Order of two Bloch levels at Γ in a simple cubic lattice with space group Pa3̄

A particle in the infinite continuum has H = −∇² + V, with

V = −2 C₁ + 2.5 C₂
C₁ = sin 2x cos y sin z + cyclic
C₂ = cos 2x sin 2y sin z + cyclic

Lengths are in units of a/2π and energies of (2πħ/a)²/2m, for a cube of side a. Reciprocal vectors G = (h, j, l) have integer entries, and |G|² = h² + j² + l².

At Bloch vector k = (0, 0, 0), sector A is even under (x, y, z) → (−x, −y, −z), and odd under (−x + π, y + π, z) and (x, −y + π, z + π). Sector B is even under (−x + π, y + π, z) and (x + π, y, −z + π), and odd under (x + π, −y + π, −z). Bound their lowest levels, E_A and E_B, and Δ = E_B − E_A. “+ cyclic” adds the two images, under x → y → z → x, of all the terms before it in its sum.

Bounds are rounded outwards (lower ones down, upper ones up), and each term in a sum's upper bound is rounded up. Percentages, and bounds on Δ for this V, come from the printed numbers.

Term by term V ≥ −(2×3 + 2.5×3) = −13.5, and subdividing the cell proves V ≥ v = −5.15.

Sector A has symmetrized waves of kinetic energy 1, 2, 2, …, of which eleven are needed.

function | kinetic energy t | mean square
f₁ = cos y | 1 | 1/2
f₂ = sin x sin y cos z | 3 | 1/8
f₃ = sin 2x sin z | 5 | 1/4
f₄ = cos 2x sin y sin z | 6 | 1/8
f₅ = sin x cos y sin 2z | 6 | 1/8
f₆ = sin 2x cos 2y sin z | 9 | 1/8
f₇ = cos x sin 2y sin 2z | 9 | 1/8
f₈ = sin x sin 3y cos z | 11 | 1/8
f₉ = sin 2x sin 2y cos 2z | 12 | 1/8
f₁₀ = cos 2x sin 3y sin z | 14 | 1/8
f₁₁ = sin x cos 3y sin 2z | 14 | 1/8

C₁f₁ = (1/2) f₂ + (1/2) f₃ + (1/2) f₆ + (1/2) f₇ + (1/2) f₈
C₂f₁ = (1/2) f₄ + (1/2) f₅ + (1/2) f₉ + (1/2) f₁₀ + (1/2) f₁₁
Vf₁ = −f₂ − f₃ + 1.25 f₄ + 1.25 f₅ − f₆ − f₇ − f₈ + 1.25 f₉ + 1.25 f₁₀ + 1.25 f₁₁

So f₁ has energy θ = 1, and squared couplings (after normalization) w₂ = 1²/4 = 0.25, w₃ = 1²/2 = 0.5, w₄ = 1.25²/4 = 0.390625, w₅ = 1.25²/4 = 0.390625, w₆ = 1²/4 = 0.25, w₇ = 1²/4 = 0.25, w₈ = 1²/4 = 0.25, w₉ = 1.25²/4 = 0.390625, w₁₀ = 1.25²/4 = 0.390625 and w₁₁ = 1.25²/4 = 0.390625. W = V − v is nonnegative with mean 5.15 in f₁, so Cauchy–Schwarz gives W ≥ |Wf₁⟩⟨Wf₁|/⟨f₁, Wf₁⟩ (Aronszajn). This rank-one term lifts the lowest level of −∇² + v from −4.15 to at least E, for any E between that and the next level, −3.15, at which Σ w/(t + v − E) ≤ 5.15²/(E + 4.15) − 5.15. At E = −3.16 the left side is 0.25/1.01 + 0.5/3.01 + 0.78125/4.01 + 0.5/7.01 + 0.25/9.01 + 0.390625/10.01 + 0.78125/12.01 ≤ 0.248 + 0.167 + 0.195 + 0.072 + 0.028 + 0.040 + 0.066 = 0.816 and the right is at least 21.64, so E_A ≥ −3.16. V averages 0 in f₂, so f₁ + u f₂ has energy (1 − 0.5 u + 0.75 u²)/(1 + 0.25 u²), and u = 0.47 gives E_A ≤ 0.89.

Sector B starts at t = 1, 2, 3, …, of which twelve are needed.

function | t | mean square
g₁ = sin z | 1 | 1/2
g₂ = cos x sin y cos z | 3 | 1/8
g₃ = sin 2x cos y | 5 | 1/4
g₄ = sin 2x sin y sin z | 6 | 1/8
g₅ = sin x cos 2y cos z | 6 | 1/8
g₆ = cos 2x sin 2y | 8 | 1/4
g₇ = sin 2x cos y cos 2z | 9 | 1/8
g₈ = sin x sin 2y sin 2z | 9 | 1/8
g₉ = cos x sin y cos 3z | 11 | 1/8
g₁₀ = cos 2x sin 2y cos 2z | 12 | 1/8
g₁₁ = sin 2x sin y sin 3z | 14 | 1/8
g₁₂ = sin x cos 2y cos 3z | 14 | 1/8

C₁g₁ = (1/2) g₂ + (1/2) g₃ − (1/2) g₇ + (1/2) g₈ − (1/2) g₉
C₂g₁ = −(1/2) g₄ + (1/2) g₅ + (1/2) g₆ − (1/2) g₁₀ + (1/2) g₁₁ − (1/2) g₁₂
Vg₁ = −g₂ − g₃ − 1.25 g₄ + 1.25 g₅ + 1.25 g₆ + g₇ − g₈ + g₉ − 1.25 g₁₀ + 1.25 g₁₁ − 1.25 g₁₂

Here θ = 1, and w₂ = 1²/4 = 0.25, w₃ = 1²/2 = 0.5, w₄ = 1.25²/4 = 0.390625, w₅ = 1.25²/4 = 0.390625, w₆ = 1.25²/2 = 0.78125, w₇ = 1²/4 = 0.25, w₈ = 1²/4 = 0.25, w₉ = 1²/4 = 0.25, w₁₀ = 1.25²/4 = 0.390625, w₁₁ = 1.25²/4 = 0.390625 and w₁₂ = 1.25²/4 = 0.390625. Now W has mean 5.15, and E = −3.16 lies between −4.15 and −3.15. The sum is 0.25/1.01 + 0.5/3.01 + 0.78125/4.01 + 0.78125/6.01 + 0.5/7.01 + 0.25/9.01 + 0.390625/10.01 + 0.78125/12.01 ≤ 0.248 + 0.167 + 0.195 + 0.130 + 0.072 + 0.028 + 0.040 + 0.066 = 0.946, against 5.15²/0.99 − 5.15 ≥ 21.64, so E_B ≥ −3.16. V averages 0 in g₂, so g₁ + u g₂ has energy (1 − 0.5 u + 0.75 u²)/(1 + 0.25 u²), and u = 0.47 gives E_B ≤ 0.89.

So far −4.05 ≤ Δ ≤ 4.05, which leaves the order open. Now let P project on a sector's n functions of least kinetic energy, listed above or not. Ritz's upper bound ignores the rest. Schur's lower bound keeps the couplings to them, but lowers V to −5.15 among them. Aronszajn's lowers W = V + 5.15 ≥ 0 to WP(PWP)⁻¹PW, and also bounds the second level, which Temple's inequality needs.

sector | n | Ritz (upper) | Schur | Aronszajn | Temple | (upper − best lower)/splitting | time
A | 1 | 1.00 | −3.16 | −3.16 | no bound | 6375% | 5 ms
A | 3 | 1.00 | −2.35 | −2.20 | no bound | 4904% | 5 ms
A | 7 | 0.69 | −0.40 | −0.21 | no bound | 1379% | 5 ms
A | 19 | 0.50 | 0.27 | 0.29 | −4.49 | 322% | 7 ms
A | 43 | 0.372 | 0.358 | 0.359 | −0.017 | 20% | 14 ms
A | 100 | 0.36217 | 0.36133 | 0.36134 | 0.31656 | 1.3% | 38 ms
A | 224 | 0.3614466 | 0.3614418 | 0.3614418 | 0.3609858 | 0.0074% | 0.1 s
B | 1 | 1.00 | −3.16 | −3.16 | no bound | 6375% | 5 ms
B | 3 | 0.88 | −1.36 | −1.22 | no bound | 3218% | 5 ms
B | 7 | 0.73 | −0.47 | −0.25 | no bound | 1502% | 5 ms
B | 16 | 0.44 | 0.20 | 0.22 | −2.21 | 337% | 7 ms
B | 38 | 0.310 | 0.292 | 0.293 | −0.028 | 26% | 13 ms
B | 86 | 0.2974 | 0.2959 | 0.2960 | 0.2540 | 2.1% | 30 ms
B | 193 | 0.296196 | 0.296184 | 0.296184 | 0.295542 | 0.018% | 0.1 s
B | 263 | 0.2961868 | 0.2961854 | 0.2961854 | 0.2960921 | 0.0021% | 0.2 s

Hence −0.0652612 ≤ Δ ≤ −0.0652550, and B is lower. The table's percentages take the splitting as 0.0652581. Among all the levels at this k (uncertified), E_A is shared by bands 5 to 7 and E_B is shared by bands 2 to 4.

First-order perturbation theory gives Δ = 0, missing the splitting. Second order gives 1 − 0.25/2 − 0.5/4 − 0.78125/5 − 0.5/8 − 0.25/10 − 0.390625/11 − 0.78125/13 ≈ 0.41064 for A, which is provably too high, by about 75% of |Δ|. For B it gives 1 − 0.25/2 − 0.5/4 − 0.78125/5 − 0.78125/7 − 0.5/8 − 0.25/10 − 0.390625/11 − 0.78125/13 ≈ 0.29904, which is provably too high, by about 4.4% of |Δ|.

With λV in place of V, the two unrounded second-order sums predict Δ ≈ −0.1116 λ².

λ | predicted | certified Δ
−1 | −0.112 | [−0.00206, −0.00205]
0.25 | −0.00698 | [−0.00703, −0.00702]
0.5 | −0.0279 | [−0.0254, −0.0253]
1 | −0.112 | [−0.0653, −0.0652]
2 | −0.446 | [−0.0699, −0.0697]
4 | −1.79 | [−0.0108, −0.0053]